Free energy of the three-state Potts antiferromagnet in a field on the square lattice with two types of bond

The infinite square lattice has a site at each integer (x,y). Sites that differ by (1,0) share a bond of type 1, and those that differ by (0,1) share a bond of type 2. Each site has a colour a, b or c. δᵢⱼ is 1 for equal colours, uᵢ is 1 for colour a, and both are otherwise 0. The Boltzmann weight has a factor (1/4)^δᵢⱼ for each bond of type 1, (1/6)^δᵢⱼ for each bond of type 2 and (2/3)^uᵢ for each site. Bound κ = lim Z^(1/N), where Z sums these weights on a rectangle of N sites with free boundaries. The free energy per site is −kT ln κ.

Bounds are rounded outwards (lower ones down, upper ones up). Gaps and percentages come from the printed numbers.

Let λₙ and μₙ be the growth factors of Z per row on an open strip and on a cylinder, with rows of n sites along x. Building Z column by column instead uses a matrix S that is symmetric, because the weights are mirror symmetric. Rayleigh's principle for S, with half of a strip as trial vector, gives κ^(n−m) ≥ λₙ/λₘ for odd m < n, and tr Sⁿ gives κⁿ ≤ μₙ for even n (Calkin–Wilf).

Each growth factor is the top eigenvalue of a transfer matrix T. Rows equivalent under spatial symmetry or exchanging b with c form one class. Entry (i, j) sums the weights of all rows of class j that can follow one of class i.

Strip of 1, on a, b: 18T = [2 36; 12 21], so λ₁ = (23 + √2089)/36 ≈ 1.9085.
Strip of 2, on aa, ab, bb, bc: 1296T = [4 576 648 2592; 24 1896 378 1512; 144 2016 333 432; 144 2016 108 1332] maps (52, 53, 41, 51) to (189496, 194346, 150021, 186696), so 189496/52 ≤ 1296λ₂ ≤ 194346/53. Numerically, λ₂ ≈ 2.8269.
Cylinder of 2, joined both ways round, on aa, ab, bb, bc: 5184T = [4 2304 648 10368; 24 7584 378 6048; 144 8064 333 1728; 144 8064 108 5328] maps (46, 49, 36, 48) to (634072, 676632, 496692, 661392), so 661392/48 ≤ 5184μ₂ ≤ 676632/49. Numerically, μ₂ ≈ 2.6613.
Cylinder of 3, on aaa, aab, abb, abc, bbb, bbc: 373248T = [8 6912 62208 248832 11664 559872; 48 28992 148608 594432 6804 326592; 288 99072 155808 594432 5994 158112; 288 99072 148608 623232 1944 222912; 1728 145152 191808 248832 5859 54432; 1728 145152 105408 594432 1134 130032] maps (25, 32, 30, 32, 19, 29) to (26508152, 34009452, 31572702, 34080552, 20094777, 30664602), so 31572702/30 ≤ 373248μ₃ ≤ 34080552/32. Numerically, μ₃ ≈ 2.8447.

Each eigenvalue lies between a Rayleigh quotient and the largest ratio (Tv)ᵢ/vᵢ of a positive vector (Collatz–Wielandt), and what follows uses those enclosures unrounded, or the exact values. The table takes the best m, and gives the least gap so far in ln κ over the estimated entropy, Δ ≈ 0.70 per site.
n | m | κ ≥ | κ ≤ | gap/Δ | time
2 | 1 | 1.4812 | 1.6314 | 14% | <0.01 s
3 | 1 | 1.4837 | – | 14% | <0.01 s
4 | 3 | 1.4874 | 1.5113 | 2.3% | <0.01 s
5 | 3 | 1.4877 | – | 2.2% | <0.01 s
6 | 5 | 1.4881 | 1.4956 | 0.72% | <0.01 s
7 | 5 | 1.4881 | – | 0.72% | <0.01 s
8 | 7 | 1.4882 | 1.4914 | 0.31% | 0.07 s
9 | 7 | 1.4882 | – | 0.31% | 0.07 s
10 | 9 | 1.4883 | 1.4898 | 0.14% | 0.8 s
11 | 9 | 1.4883 | – | 0.14% | 1 s
12 | 11 | 1.48833 | 1.48910 | 0.074% | 13 s

Parity matters here: μ₃^(1/3) = 1.417 is below κ. Strips and cylinders with rows along y give 1.4882 ≤ κ ≤ 1.4925 up to n = 8.

Altogether 0.39765 ≤ ln κ ≤ 0.39818. Averaging each interaction independently, like Pauling, gives κ ≈ 8/3 × 95/128 × 137/192 = 1.4122, whose logarithm lies 7.5% of Δ below the lower bound.